Bounds on the spin states of a linear bridge between two t₂g⁵ ions

The cluster has eight orbitals and 14 electrons, with model parameters in eV:
- ions A and B: orbitals xz, yz and xy at ε = −11; U = 4, J = 0.6
- ligand L: orbitals x and y at ε = −8; U = 4, J = 0.8
Each atom has Σ εᵢnᵢ + U Σ nᵢ↑nᵢ↓, plus Kanamori's (U − 5J/2)nᵢnⱼ − 2J Sᵢ·Sⱼ + J(c†ᵢ↑c†ᵢ↓cⱼ↓cⱼ↑ + h.c.) for each pair of its orbitals. The hopping −t Σσ (c†ᵢσ cⱼσ + h.c.) has t = 0.5 for A(xz)–L(x), A(yz)–L(y), B(xz)–L(x) and B(yz)–L(y).

E(S) is this finite model's lowest energy with total spin S, measured from −70 eV, the rounded minimum without hopping. Which spin is lowest, and how much of the Hilbert space does a proof need?

Bounds are rounded outwards (lower ones down, upper ones up, after a tiny safety margin that can shift even round values). Unless stated otherwise, differences and percentages come from the printed numbers, and those marked ≤ are rounded up.

Write n(s) for an atom with n electrons and spin s. The atomic multiplets used below are
- A and B: 4(1) at −27.8; 4(0) at −26.6; 5(1/2) at −27; 6(0) at −24
- L: 2(1) at −14.4; 2(0) at −12.8; 3(1/2) at −16; 4(0) at −16

Sort the states of spin S into classes by the multiplet on each atom, merging classes that differ by a symmetry of the bond pattern. If a state's parts have lengths xₖ, then ⟨H⟩ ≥ Σ fₖxₖ² − 2Σ τₖₗxₖxₗ, where fₖ is class k's atomic energy and τₖₗ, for l < k, is the norm of the hopping between two classes. So this comparison matrix's lowest eigenvalue bounds E(S) from below. H also conserves the parity of the electron count in each of {A(xz), L(x), B(xz)}, {A(yz), L(y), B(yz)}, A(xy) and B(xy), so each parity sector can have its own matrix, and E(S) is at least the least of their bounds. Numerically a lowest state lies in (odd, odd, even, even) for S = 0 and 1. There the matrix has four classes for S = 0 and four classes for S = 1.

class | A L B | f | τ to earlier rows, S = 0 | τ to earlier rows, S = 1 | x² at the bound, S = 1 | true weight
1 | 5(1/2) 4(0) 5(1/2) | 0 | – | – | 0.936 | 0.936
2 | 6(0) 4(0) 4(1) | 2.2 | no such state | – | 0.005 | 0.005
3 | 6(0) 3(1/2) 5(1/2) | 3 | 0.707 to 1 | 0.707 to 1, 0.707 to 2 | 0.058 | 0.058
4 | 6(0) 4(0) 4(0) | 3.4 | 0.707 to 3 | no such state | – | –
5 | 6(0) 2(1) 6(0) | 7.6 | no such state | 1.00 to 3 | 0.001 | 0.001
6 | 6(0) 2(0) 6(0) | 9.2 | 1.00 to 3 | no such state | – | –

With their entries unrounded, the matrices' lowest eigenvalues are at least −0.17099 and −0.17623. Next, keep all states below a cut in f. Alone they give an upper bound. Keeping their coupling to the rest, whose own block is replaced by floors from its comparison matrix, gives a lower bound. For S = 1 the cuts keep 9, 15, 27 and 28 of 28 states. The last row is a verified diagonalization, and the others took 0.1 s in all.

method | E(0) | E(1)
classes by charge alone | ≥ −0.1710 | ≥ −0.1763
classes by multiplet | ≥ −0.1799 | ≥ −0.1763
classes by multiplet and parity | ≥ −0.1799 | ≥ −0.1763
cut at 1 eV | [−0.180, 0.001] | [−0.177, 0.001]
cut at 3 eV | [−0.180, 0.001] | [−0.177, 0.001]
cut at 6 eV | [−0.1710, −0.1652] | [−0.1763, −0.1690]
cut at 10 eV | [−0.1710, −0.1709] | [−0.1763, −0.1762]
all states | [−0.17099, −0.17098] | [−0.17623, −0.17622]

For S = 1 the multiplet bound in the sector shown is tight to 10⁻⁶ eV before rounding. Finer classes needn't help: for S = 0, splitting the charge classes by multiplet lowers the bound. The ground state is a triplet, and the singlet is 5.23 to 5.25 meV higher. Given its upper bound, the rows down to classes by charge alone already exclude the other spin shown. Comparing the bounds by multiplet and parity with each other would wrongly favour S = 0.

With every hopping scaled, the bound by multiplet and parity and a numerical eigenvector give these brackets.

factor | E(0) | E(1) | width/|E(1)|
0.25 | [−0.01047, −0.01043] | [−0.01046, −0.01045] | ≤0.10%
0.5 | [−0.04252, −0.04196] | [−0.04232, −0.04231] | ≤0.03%
1.5 | [−0.437, −0.393] | [−0.41588, −0.41587] | ≤0.01%
2 | [−0.834, −0.709] | [−0.76545, −0.76544] | ≤0.01%